Γ₈⊗t₂ Jahn–Teller model: seventh level of a sector

An electronic quartet is coupled to three degenerate vibrations aᵢ through Hermitian 4×4 matrices with ΓᵢΓₖ + ΓₖΓᵢ = 2δᵢₖ. Their number of quanta, N = Σaᵢ†aᵢ, has no cut-off, and in units of one quantum
H = N + 0.8ΣᵢΓᵢ(aᵢ + aᵢ†).
Enclose the seventh-lowest eigenvalue E among the states that H connects to a state with no quanta.

Bounds are rounded outwards (lower ones down, upper ones up). Gaps come from the printed numbers.

With A = ΣΓᵢaᵢ, anticommutation gives AA† + A†A = 2N + 3. So repeated A† generates a chain from N = 0, along which A†A takes the values 0, 3, 2, 5, 4, …. In this chain d(n) = ⟨n|H|n⟩ and β(n) = ⟨n−1|H|n⟩², counting sites from 0.
d(2j) = 2j, β(2j) = 0.64(2j).
d(2j+1) = 2j + 1, β(2j+1) = 0.64(2j+3).
Thus d = 0, 1, 2, 3, 4, 5, 6, 7, … and β = 0, 1.92, 1.28, 3.2, 2.56, 4.48, 3.84, 5.76, ….

For any weight q > 0, a link can lower the energy by at most qψ(n)² + (β/q)ψ(n−1)², by a completed square. So H ≥ diag R, with R(n) = d(n) − q(n) − β(n+1)/q(n+1) and q(0) = 0. For the tail, q(2j) = 0.32(2j) and q(2j+1) = 0.25(2j+3) give
R(2j) = 2j − 0.32(2j) − 2.56 = 1.36j − 2.56,
R(2j+1) = 2j + 1 − 0.25(2j+3) − 2 = 1.5j − 1.75.
Beyond site 15, R(n) ≥ R(16) = 8.32 ≥ x = 5.274, so there the pivots of H − x, eliminated inwards by p(n) = d(n) − x − β(n+1)/p(n+1), are at least q(n). From q(16) = 5.12, rounding down:
p(15): 9.726 − 10.24/5.12 → 7.726
p(14): 8.726 − 10.88/7.726 → 7.317
p(13): 7.726 − 8.96/7.317 → 6.501
p(12): 6.726 − 9.6/6.501 → 5.249
p(11): 5.726 − 7.68/5.249 → 4.262
p(10): 4.726 − 8.32/4.262 → 2.773
p(9): 3.726 − 6.4/2.773 → 1.418
p(8): 2.726 − 7.04/1.418 → −2.239
p(7): 1.726 + 5.12/2.239 → 4.012
p(6): 0.726 − 5.76/4.012 → −0.71
p(5): −0.274 + 3.84/0.71 → 5.134
p(4): −1.274 − 4.48/5.134 → −2.147
p(3): −2.274 + 2.56/2.147 → −1.082
p(2): −3.274 + 3.2/1.082 → −0.317
p(1): −4.274 + 1.28/0.317 → −0.237
p(0): −5.274 + 1.92/0.237 → 2.827
With six negative pivots, Sylvester's law of inertia allows at most six levels below x, so E ≥ 5.274.

Cutting the chain after site 15 can only raise each level (Ritz). At x = 5.276, rounding up:
p(15): 9.724 → 9.724
p(14): 8.724 − 10.88/9.724 → 7.606
p(13): 7.724 − 8.96/7.606 → 6.546
p(12): 6.724 − 9.6/6.546 → 5.258
p(11): 5.724 − 7.68/5.258 → 4.264
p(10): 4.724 − 8.32/4.264 → 2.773
p(9): 3.724 − 6.4/2.773 → 1.417
p(8): 2.724 − 7.04/1.417 → −2.244
p(7): 1.724 + 5.12/2.244 → 4.006
p(6): 0.724 − 5.76/4.006 → −0.713
p(5): −0.276 + 3.84/0.713 → 5.11
p(4): −1.276 − 4.48/5.11 → −2.152
p(3): −2.276 + 2.56/2.152 → −1.086
p(2): −3.276 + 3.2/1.086 → −0.329
p(1): −4.276 + 1.28/0.329 → −0.385
p(0): −5.276 + 1.92/0.385 → −0.288
Seven are negative, so E < 5.276.

Likewise, with more digits and enough sites to converge, for levels 1 to 8:
level | uncoupled | lower | upper
1 | 0 | −1.1823 | −1.1822
2 | 1 | 0.1806 | 0.1807
3 | 2 | 1.4922 | 1.4923
4 | 3 | 2.3128 | 2.3129
5 | 4 | 3.3234 | 3.3235
6 | 5 | 4.4421 | 4.4422
7 | 6 | 5.2752 | 5.2753
8 | 7 | 6.4192 | 6.4193
Levels 3 and 4 stay at least 0.820 apart.

Levels 6 to 8 have the mean spacing D ≈ 0.989. Each row is a separate certificate, whose pivots keep more digits than the worked ones.
last site kept | lower (pivots) | upper (chain cut there) | gap/D | time
6 | 2.75 (tail) | 8.10 | 5.4 | 3 ms
8 | 4.24 (tail) | 6.36 | 2.1 | 3 ms
10 | 5.17 | 5.48 | 0.31 | 4 ms
13 | 5.2713 | 5.2791 | 0.0079 | 4 ms
16 | 5.275206 | 5.275235 | 2.9e-5 | 4 ms
19 | 5.275224306 | 5.275224322 | 1.6e-8 | 3 ms
(tail): set by the least R further out.

The uncertified eigenvector's largest weights are 18% on site 3, 17% on site 9 and 14% on site 10, with ⟨N⟩ ≈ 6.60.